H, 18 bohr off the centre of a cavity of radius 20, m = 2: a lower bound from the local energy, built term by term

An electron moves at distance a from a nucleus A of charge 1, fixed on the z axis at z = −9. Its distance from the point B on that axis at z = 9 is b, and a hard wall confines it to b ≤ 20. E is the lowest level with angular momentum 2 about the z axis. In atomic units
  H = −∇²/2 + V, with V = −1/a.
A large variational calculation gives E ≈ −0.0181693 (computed). The task is to prove a lower bound without a basis set.

The configurations are |a − b| ≤ 18 ≤ a + b with b ≤ 20. Let c = (a² + b² − 324)/(2ab), the cosine of the angle between the directions to A and B. The lowest state is unique and has no nodes beyond those that its symmetry forces, so it is χ times a function of a and b, where χ = (x + iy)². As ∇²χ = 0, ∇²(χf) = χΔf, where Δf = ∇²f + 2∇χ·∇f/χ. Then
  |∇a|² = 1, |∇b|² = 1, ∇a·∇b = c, Δa = 6/a, Δb = 6/b.

The local energy of φ = χ exp(−S) is
  W = Hφ/φ = V + ΔS/2 − |∇S|²/2.
For any state ψ of this form, integration by parts gives ⟨ψ|H − W|ψ⟩ = ∫|∇ψ − ψ∇φ/φ|²/2 ≥ 0, so E ≥ inf W (Barta's inequality). Here S must be finite inside the region. It may have cusps, but no kink across a surface, which would add a delta function to W. W is concave in the coefficients of S, so optimizing them is a convex problem with one constraint for each configuration, and only a few constraints are active. Adding a multiple of f to S changes W at the rate Δf/2 − ∇S·∇f. It can raise the best bound by at most its coefficient times the sum of these rates, weighted by the active constraints' Lagrange multipliers. Limits are for ε → 0⁺. Where W diverges, the constraint is that its leading coefficient is not negative, and the rates are those of that coefficient. The rates use the printed coefficients. Multipliers and optimized values are only computed. The multipliers add up to 1, apart from those where W diverges, and negligible ones are left out. “Proved” means that W ≥ the bound, with its denominators cleared, was verified rigorously for all configurations by Bernstein subdivision. Proved bounds are rounded down, and the gaps and their percentages come from the bounds and E as printed.

Start with S = αa + β ln(400 − b²), for which
  W = (3α − 1)/a − α²/2 − 7β/(400 − b²) + 2αβbc/(400 − b²) − 2(β² + β)b²/(400 − b²)².
With β = 0 and α = 0.34, E ≥ −0.058 is proved, which leaves a gap of 0.040 to the computed E.
At the optimum, the active constraints are:
  (1) a = 33, b = 15 (on the axis, on the side of B): multiplier 0.93
  (2) a = 12, b = 12: multiplier 0.07
  (3) a = ε, b = 18 + ε (at A): εW → 3α − 1, multiplier 0.077
Constraint (1) lies on a = 18 + b, where
  W = (3α − 1)/(18 + b) − 7β/(400 − b²) − 2βb²/(400 − b²)² − (α − 2βb/(400 − b²))²/2.

Each new term comes from a scan of simple ones, with constants sized from the variational wave function. Every candidate in turn is added, with all the coefficients roughly optimized, and one is picked by how much of the gap it closes, with a penalty for a long Δf. The other candidates shown are sampled afterwards, favouring those that gain, but leaving out any that beat it or nearly tie. Pairs of the candidates shown are tried too, though some may be skipped. A pair is kept only if it looks clearly better than those tried that include the term picked and have no tiny coefficient. The search also tries dropping a term that it added earlier, or changing any constant in it. These tries are reported only when they are adopted.

Round 1. About 35 candidates are tried for a term γf, including these:
  f = a²/(5 + a), Δf = 14/(5 + a) − 10a/(5 + a)² + 2a²/(5 + a)³.
  f = a²/(500 + a²), Δf = 14/(500 + a²) − 22a²/(500 + a²)² + 8a⁴/(500 + a²)³.
  f = a/(200 + b²), Δf = 6/(a(200 + b²)) − 14a/(200 + b²)² − 4bc/(200 + b²)² + 8ab²/(200 + b²)³.
  f = a/(500 + b²), Δf = 6/(a(500 + b²)) − 14a/(500 + b²)² − 4bc/(500 + b²)² + 8ab²/(500 + b²)³.
  f = ln(1400 + a² − b²), Δf = −1296/(1400 + a² − b²)².
  f = b³, Δf = 24b.
With all the coefficients optimized again:
  f | rates at (1), (2), (3) | weighted sum | best γ | bound
  a²/(5 + a) | −0.24, −0.077, 0 | −0.23 | −0.35 | −0.032
  a²/(500 + a²) | −0.0036, −0.0025, 0 | −0.0035 | −3.9 | −0.048
  a/(200 + b²) | 0.00022, −0.00088, 0.0057 | 0.00058 | no gain (meaning under about 1% of what is left to gain)
  a/(500 + b²) | −0.00012, −0.00034, 0.0036 | 0.00014 | no gain
  ln(1400 + a² − b²) | −0.0055, −0.0069, 0 | −0.0056 | −5.1 | −0.037
  b³ | −50, 160, 0 | −35 | no gain
Keep a²/(5 + a), so that S = αa + β ln(400 − b²) + γa²/(5 + a).
With γ = −0.4, β = −0.8 and α = 0.61, E ≥ −0.0325 is proved, which leaves a gap of 0.014.
At the optimum, the active constraints are:
  (1) a = 10.85, b = 7.15 (between A and B): multiplier 0.82
  (2) a = 34, b = 16 (on the axis, on the side of B): multiplier 0.16
  (3) a = 1.4, b = 19.4 (on the axis, on the side of A): multiplier 0.02
Constraint (1) lies on a = 9 + 0.5ℓ, b = 9 − 0.5ℓ for some ℓ, where
  W = 7γ/(14 + 0.5ℓ) − 5γ(18 + ℓ)/(2(14 + 0.5ℓ)²) + γ(18 + ℓ)²/(4(14 + 0.5ℓ)³) + 2(3α − 1)/(18 + ℓ) − 28β/((22 + ℓ)(58 − ℓ)) − 8β(18 − ℓ)²/((22 + ℓ)²(58 − ℓ)²) − (α + γ(18 + ℓ)/(14 + 0.5ℓ) − 0.25γ(18 + ℓ)²/(14 + 0.5ℓ)² + 4β(18 − ℓ)/((22 + ℓ)(58 − ℓ)))²/2.

Round 2. About 30 candidates are tried for a term δf, including these:
  f = ln(1400 + a² − b²).
  f = a/(450 − b²), Δf = 6/(a(450 − b²)) + 14a/(450 − b²)² + 4bc/(450 − b²)² + 8ab²/(450 − b²)³.
  f = b⁴, Δf = 36b².
  f = ln(10 + a), Δf = 6/(a(10 + a)) − 1/(10 + a)².
  f = b², Δf = 14.
  f = a³b², Δf = 14a³ + 24ab² + 12a²bc.
With all the coefficients optimized again:
  f | rates at (1), (2), (3) | weighted sum | best δ | bound
  ln(1400 + a² − b²) | −0.0056, −0.0063, 0.061 | −0.0044 | −2.3 | −0.0247
  a/(450 − b²) | 0.00078, −0.0010, 0.0016 | 0.00051 | no gain
  b⁴ | 1240, −1850, −44800 | −180 | no gain
  ln(10 + a) | 0.0017, −0.0072, 0.029 | 0.00082 | no gain
  b² | 10, −5.6, −62 | 6.1 | 0.0015 | −0.0261
  a³b² | 11000, −360000, 2500 | −49000 | −0.0000000065 | −0.0317
Keep ln(1400 + a² − b²), so that S = αa + β ln(400 − b²) + γa²/(5 + a) + δ ln(1400 + a² − b²).
With δ = −2.3, γ = −0.4, β = −0.69 and α = 0.64, E ≥ −0.0249 is proved, which leaves a gap of 0.0067.
At the optimum, the active constraints are:
  (1) a = 10.9, b = 15 (on the side of A): multiplier 0.84
  (2) a = 32, b = 14 (on the axis, on the side of B): multiplier 0.14
  (3) a = 1.4, b = 19.4 (on the axis, on the side of A): multiplier 0.02

Round 3. About 30 candidates are tried for a term ηf, including these:
  f = b⁴.
  f = a²/(50 + a²), Δf = 14/(50 + a²) − 22a²/(50 + a²)² + 8a⁴/(50 + a²)³.
  f = b²/(10 + a)², Δf = 14/(10 + a)² − 12b²/(a(10 + a)³) − 8bc/(10 + a)³ + 6b²/(10 + a)⁴.
  f = ln(500 + a² − b²), Δf = −1296/(500 + a² − b²)².
  f = b⁶, Δf = 66b⁴.
  f = a³b².
With all the coefficients optimized again:
  f | rates at (1), (2), (3) | weighted sum | best η | bound
  b⁴ | 1500, 180, −43000 | 430 | 0.00000098 | −0.0242
  a²/(50 + a²) | −0.0023, −0.00071, 0.039 | −0.0013 | −0.46 | −0.0244
  b²/(10 + a)² | 0.0052, −0.00032, −0.66 | −0.0089 | −0.44 | −0.0223
  ln(500 + a² − b²) | −0.0039, −0.0086, 0.45 | 0.0045 | 1.2 | −0.0219
  b⁶ | 820000, 280000, −23000000 | 270000 | 0.0000000028 | −0.0239
  a³b² | 11800, −72600, 2630 | −200 | no gain
Keep ln(500 + a² − b²), so that S = αa + β ln(400 − b²) + γa²/(5 + a) + δ ln(1400 + a² − b²) + η ln(500 + a² − b²).
With η = 1.2, δ = −5.3, γ = −0.2, β = −0.96 and α = 0.443, E ≥ −0.0221 is proved, which leaves a gap of 0.0039.
At the optimum, the active constraints are:
  (1) a = 10.3, b = 15 (on the side of A): multiplier 0.933
  (2) a = 36.5, b = 18.5 (on the axis, on the side of B): multiplier 0.06
  (3) a = 1.3, b = 19.3 (on the axis, on the side of A): multiplier 0.007

Round 4. About 25 candidates are tried for a term ζf, including these:
  f = b²/(10 + a)².
  f = b⁴/(10 + a), Δf = 36b²/(10 + a) − 6b⁴/(a(10 + a)²) − 8b³c/(10 + a)² + 2b⁴/(10 + a)³.
  f = a³b².
  f = b⁴/(50 + a), Δf = 36b²/(50 + a) − 6b⁴/(a(50 + a)²) − 8b³c/(50 + a)² + 2b⁴/(50 + a)³.
  f = a², Δf = 14.
With all the coefficients optimized again:
  f | rates at (1), (2), (3) | weighted sum | best ζ | bound
  b²/(10 + a)² | 0.0039, −0.0062, −0.79 | −0.0023 | −0.29 | −0.0213
  b⁴/(10 + a) | 67, −280, −4300 | 16 | 0.000047 | −0.0215
  a³b² | 11000, −1900000, 2900 | −100000 | −0.0000000069 | −0.0215
  b⁴/(50 + a) | 22, −160, −800 | 5.3 | 0.00014 | −0.0217
  a² | 1.9, −52, 2.9 | −1.3 | −0.00031 | −0.0217
Keep b²/(10 + a)², so that S = αa + β ln(400 − b²) + γa²/(5 + a) + δ ln(1400 + a² − b²) + η ln(500 + a² − b²) + ζb²/(10 + a)².
With ζ = −0.3, η = 0.8, δ = −5.3, γ = −0.002, β = −0.95 and α = 0.2626, E ≥ −0.0214 is proved, which leaves a gap of 0.0032.
At the optimum, the active constraints are:
  (1) a = 10, b = 15.4 (on the side of A): multiplier 0.847
  (2) a = 36, b = 18 (on the axis, on the side of B): multiplier 0.11
  (3) a = 6, b = 12 (between A and B): multiplier 0.04
  (4) a = 1.5, b = 19.5 (on the axis, on the side of A): multiplier 0.003

Round 5. The term a²/(5 + a) now adds little, as the others alone can reach −0.0213.
Drop it, so that S = αa + β ln(400 − b²) + δ ln(1400 + a² − b²) + η ln(500 + a² − b²) + ζb²/(10 + a)².
With ζ = −0.3, η = 0.8, δ = −5.3, β = −0.95 and α = 0.2607, E ≥ −0.0214 is proved, which leaves a gap of 0.0032.
At the optimum, the active constraints are:
  (1) a = 9.8, b = 15.2 (on the side of A): multiplier 0.877
  (2) a = 36, b = 18 (on the axis, on the side of B): multiplier 0.11
  (3) a = 6, b = 12 (between A and B): multiplier 0.01
  (4) a = 1.5, b = 19.5 (on the axis, on the side of A): multiplier 0.003

Round 6. About 30 candidates are tried for a term γf, including these:
  f = a³, Δf = 24a.
  f = b².
  f = a/(500 + b²).
  f = ab, Δf = 6a/b + 6b/a + 2c. It makes εW → 54γ at a = 18 + ε, b = ε, so γ ≥ 0.
  f = b²/(50 + a)², Δf = 14/(50 + a)² − 12b²/(a(50 + a)³) − 8bc/(50 + a)³ + 6b²/(50 + a)⁴.
  f = a/(900 − b²), Δf = 6/(a(900 − b²)) + 14a/(900 − b²)² + 4bc/(900 − b²)² + 8ab²/(900 − b²)³.
With all the coefficients optimized again:
  f | rates at (1), (2), (3), (4) | weighted sum | best γ | bound
  a³ | 48, −2100, 56, 3.5 | −190 | −0.000011 | −0.0208
  b² | 0.59, −16, 11, −77 | −1.4 | −0.00063 | −0.0209
  a/(500 + b²) | 0.00010, 0.00021, 0.00047, −0.000067 | 0.00012 | 11 | −0.0205
  ab | 0.86, −26, 5.6, −4.9 | −2.1 | no gain
  b²/(50 + a)² | 0.000077, −0.0017, 0.0031, −0.029 | −0.00018 | −3.5 | −0.0210
  a/(900 − b²) | 0.00014, −0.0024, 0.00054, −0.00055 | −0.00014 | −5.8 | −0.0208
Keep a/(500 + b²), so that S = αa + β ln(400 − b²) + δ ln(1400 + a² − b²) + η ln(500 + a² − b²) + ζb²/(10 + a)² + γa/(500 + b²).
With γ = 10, ζ = −0.22, η = 1.02, δ = −5.5, β = −0.989 and α = 0.25, E ≥ −0.0206 is proved, which leaves a gap of 0.0024.

In all, S = 0.25a − 0.989 ln(400 − b²) − 5.5 ln(1400 + a² − b²) + 1.02 ln(500 + a² − b²) − 0.22b²/(10 + a)² + 10a/(500 + b²)
gives E ≥ −0.0206. The gap is 6.1% of the first one. Optimized, all the terms give −0.0205, and leaving out one that was added earlier would give:
  without ln(1400 + a² − b²): −0.0296
  without ln(500 + a² − b²): −0.0220
  without b²/(10 + a)²: −0.0302